Barta's bound for the Heisenberg model on a 16-site fragment of the honeycomb lattice

For 16 spins 1/2, H = Σ Sᵢ·Sⱼ over 17 bonds: 1–2, 2–3, 3–4, 3–6, 4–7, 5–6, 6–9, 7–8, 7–10, 8–11, 9–10, 10–13, 11–12, 11–14, 13–14, 14–15, 15–16. Bound the lowest energy E with total Sᶻ = 0, and the step from E to the lowest energy with Sᶻ = 1.

Bounds are rounded outwards (lower ones down, upper ones up) unless marked “about”. Errors and the step's range come from the printed bounds.

Rotating the sublattice {1,3,5,7,9,11,13,15} by π about z (Marshall) makes every exchange element −1/2, so E ≥ min Hψ/ψ for any ψ > 0 on the 12,870 configurations with 8 spins down. By Lieb–Mattis the ground state has spin (8 − 8)/2 = 0, so E is its energy. If a counts antiparallel bonds, ψ = 1 has Hψ/ψ = 4.25 − a. As a is at most 17 and averages 17×2×8×8/(16×15) = 136/15, −12.75 ≤ E ≤ −4.816.

Take ψ = tᵃ with t = 1.37. Exchanging an antiparallel bond's spins adds −½t^(the change in a) to the diagonal energy. The worst configuration at each a:
a | configurations | down spins of the worst | Hψ/ψ
17 | 2 | {1,3,5,7,9,11,13,15} | −4.25 − ½(2t⁻¹ + 2t⁻² + 10t⁻³ + 3t⁻⁴) ≥ −7.884
16 | 4 | {2,3,5,7,9,11,13,15} | −3.75 − ½(t + 2t⁻¹ + 3t⁻² + 8t⁻³ + 2t⁻⁴) ≥ −7.804
15 | 22 | {2,4,5,7,9,11,13,15} | −3.25 − ½(t + 1 + 5t⁻¹ + 2t⁻² + 5t⁻³ + t⁻⁴) ≥ −7.907
14 | 130 | {2,4,5,8,9,12,13,15} | −2.75 − ½(2 + 12t⁻¹) ≥ −8.130
13 | 386 | {1,3,6,7,8,12,13,15} | −2.25 − ½(2t + 3 + 8t⁻¹) ≥ −8.040
12 | 858 | {2,3,6,8,10,12,13,15} | −1.75 − ½(t³ + 2t + 3 + 6t⁻¹) ≥ −8.096
11 | 1646 | {1,4,5,7,9,11,14,15} | −1.25 − ½(2t³ + 2t + 3 + 4t⁻¹) ≥ −8.152
10 | 2348 | {1,4,6,8,9,11,14,15} | −0.75 − ½(2t³ + t² + 3t + 2 + 2t⁻¹) ≥ −8.045
9 | 2446 | {1,4,5,7,10,12,13,15} | −0.25 − ½(3t³ + 2t² + 2t + 2t⁻¹) ≥ −8.084
8 | 2162 | {2,3,6,8,9,11,14,15} | 0.25 − ½(4t³ + 2t² + 2t) ≥ −8.140
7 | 1602 | {2,3,5,6,8,11,13,14} | 0.75 − ½(5t³ + t² + t) ≥ −7.302
6 | 818 | {3,4,5,6,11,12,13,14} | 1.25 − ½(6t³) ≥ −6.465
5 | 350 | {1,2,7…12} | 1.75 − ½(t⁴ + 4t³) ≥ −5.155
4 | 70 | {3…8,11,12} | 2.25 − ½(2t⁴ + 2t³) ≥ −3.845
3 | 26 | {1,2,3,4,7,8,11,12} | 2.75 − ½(3t⁴) ≥ −2.535
So E ≥ −8.152. Raising t worsens the row a = 11, and lowering it a = 14. Numerically, those values of a hold 11% and 20% of the true state's weight.

For comparison, H is the sum of the stars of 1, 2 and 3 bonds around {1,3,5,7,9,11,13,15}, with the minima −(1 + 2)/4, −(2 + 2)/4 and −(3 + 2)/4, so E ≥ −2×0.75 − 3×1 − 3×1.25 = −8.25.

The eigenvector certifies −7.16116 ≤ E ≤ −7.16115. Barta's and Rayleigh's bounds, each optimized, with parameters counted after symmetry and errors relative to that upper end:
  tᵃ (1 parameter): −8.138 (14%) and −6.716 (6.2%)
  a factor per bond (9 parameters, 0.1 s): −7.748 (8.2%) and −6.976 (2.6%)
  + pairs at distance 2 (21 parameters, 0.3 s): −7.647 (6.8%) and −7.036 (1.7%)
  + all pairs (56 parameters, 1 s): −7.386 (3.1%) and −7.122 (0.55%)
Rayleigh's best t is about 1.599, and at its unrounded value Barta's bound is about −12.1.

With 7 spins down, such functions give [−7.212, −6.924]. So by them alone the singlet–triplet gap lies between −7.212 + 7.122 = −0.09 and −6.924 + 7.386 = 0.462, which doesn't even show its sign. That sector's eigenvector certifies [−6.94628, −6.94627], and the two eigenvectors narrow the difference to [0.21487, 0.21489].